The one-dimensional exponential model of H₃

Three electrons on a continuous line repel by w(r) = exp(−r/2), in atomic units. Fixed nuclei of charges 1, 1 and 1 at x = −2.75, −0.25 and 2.75 attract each with v(x) = −exp(−|x + 2.75|/2) − exp(−|x + 0.25|/2) − exp(−|x − 2.75|/2). E is the lowest doublet, and E′ the lowest quartet. Nuclear repulsion is not included.

Bounds, including those on v, orbital energies and Onsager's cost, are rounded outwards (lower ones down, upper ones up). Gaps come from the printed numbers.

Cutting the line at ±14 with Neumann conditions can only lower E, and v ≥ −0.005 outside. With one, two or three electrons out there, their repulsion dropped and the rest bounded as below, the energy is at least −1.963 − 0.005 = −1.968, −1.182 − 2 × 0.005 = −1.192 or −3 × 0.005 = −0.015. So a lower bound for |x| < 14 holds on the whole line, up to −1.968.

At the nuclei, v(−2.75) = −1 − exp(−1.25) − exp(−2.75) = −1.350, v(−0.25) = −exp(−1.25) − 1 − exp(−1.5) = −1.510 and v(2.75) = −exp(−2.75) − exp(−1.5) − 1 = −1.287. Inside the cuts, orbitals 1 to 5 have energies of at least −1.182, −0.935, −0.714, −0.374, −0.191. Dropping w gives E ≥ −2 × 1.182 − 0.935 = −3.299.

Onsager: w is positive definite, so the three electrons with countercharges 0.7, 0.8 and 0.7 at −2.75, −0.25 and 2.75 have energy ≥ 0, self-terms included. In place of their repulsion, v becomes −0.3 exp(−|x + 2.75|/2) − 0.2 exp(−|x + 0.25|/2) − 0.3 exp(−|x − 2.75|/2), at a cost of ½(3 + 0.7² + 0.8² + 0.7²)w(0) + 0.56w(2.5) + 0.56w(3) + 0.49w(5.5) ≤ 2.627. The new levels inside the cuts give E ≥ −2 × 0.271 − 0.164 − 2.627 = −3.333, worse than dropping w.

A preliminary trial state gives E ≤ −2.38. Bazley's inequality w ≥ P[P(w + c)⁻¹P]⁻¹P − c holds for any projection P and shift c > 0. If P keeps the orbital products with energy under the cutoff −2.38 + 3c, all others stay at or above −2.38, and a finite matrix gives the bound. Projected singly, the pairs in the orbitals (1,1,2), even or odd under exchange, would trade means for harmonic means:
pair | number | ⟨w⟩ | 1/⟨1/(w + 0.1)⟩ − 0.1
(1,1) even | 1 | 0.527 | 0.409
(1,2) odd | 1.5 | 0.363 − 0.123 ≈ 0.240 | 0.183
(1,2) even | 0.5 | 0.363 + 0.123 ≈ 0.486 | 0.364
First order is about −3.299 + 0.527 + 1.5 × 0.240 + 0.5 × 0.486 ≈ −2.169. The cutoff −2.08 keeps 31 doublets and gives −2.396. The best trial state's main configurations in the first eight orbitals have these uncertified weights.
orbitals | energy | in that matrix's lowest state | in the best trial state
(1,1,2) | −2 × 1.182 − 0.935 = −3.299 | 0.6689 | 0.6553
(1,2,3) | −1.182 − 0.935 − 0.714 = −2.831 | 0.1824 | 0.1917
(1,1,4) | −2 × 1.182 − 0.374 = −2.738 | 0.0618 | 0.0661
(1,1,3) | −2 × 1.182 − 0.714 = −3.078 | 0.0464 | 0.0400
(1,3,4) | −1.182 − 0.714 − 0.374 = −2.270 | 0.0089 | 0.0118
(2,3,3) | −0.935 − 2 × 0.714 = −2.363 | 0.0102 | 0.0102
(1,2,5) | −1.182 − 0.935 − 0.191 = −2.308 | 0.0041 | 0.0052
all others | – | 0.0173 | 0.0197

Rayleigh–Ritz with walls at ±14 gives upper bounds, and gaps are relative to w's effect, 0.914.
c | cutoff | Neumann states | lower | upper | gap | time
0.1 | −2.08 | 31 | −2.396 | −2.376 | 2.2% | 50 ms
0.3 | −1.48 | 94 | −2.3882 | −2.3836 | 0.50% | 60 ms
0.5 | −0.88 | 241 | −2.3869 | −2.3848 | 0.23% | 0.097 s
1 | 0.62 | 1073 | −2.38593 | −2.38523 | 0.077% | 0.75 s
At the fixed cutoff −0.88, c = 0.025 gives −2.3893, c = 0.25 gives −2.3876, c = 0.5 gives −2.3869 and c = 0.55 gives only the omitted states' −0.88 − 3 × 0.55 = −2.53. Altogether −2.38593 ≤ E ≤ −2.38523.

The same method encloses the other state.
state | bound without w (inside the cuts) | main orbitals and weight | lower | upper | minus E
lowest quartet | −2.831 | (1,2,3), 88% | −2.21711 | −2.21700 | [0.16812, 0.16893]

Moving the three nuclei gives:
spacings | nuclear repulsion | that plus E | E′ − E
1.5, 2 | w(1.5) + w(2) + w(3.5) = 1.0140 | [−1.8281, −1.8252] | [0.39324, 0.39669]
2, 2.5 | w(2) + w(2.5) + w(4.5) = 0.7598 | [−1.8331, −1.8312] | [0.26711, 0.26957]
2.5, 3 | w(2.5) + w(3) + w(5.5) = 0.573563 | [−1.81237, −1.81166] | [0.16812, 0.16893]
3, 3.5 | w(3) + w(3.5) + w(6.5) = 0.4357 | [−1.78731, −1.78661] | [0.09728, 0.09816]
4, 4.5 | w(4) + w(4.5) + w(8.5) = 0.2550 | [−1.75266, −1.75237] | [0.02560, 0.02602]
So along this path the total has a local minimum between (1.5, 2) and (2.5, 3).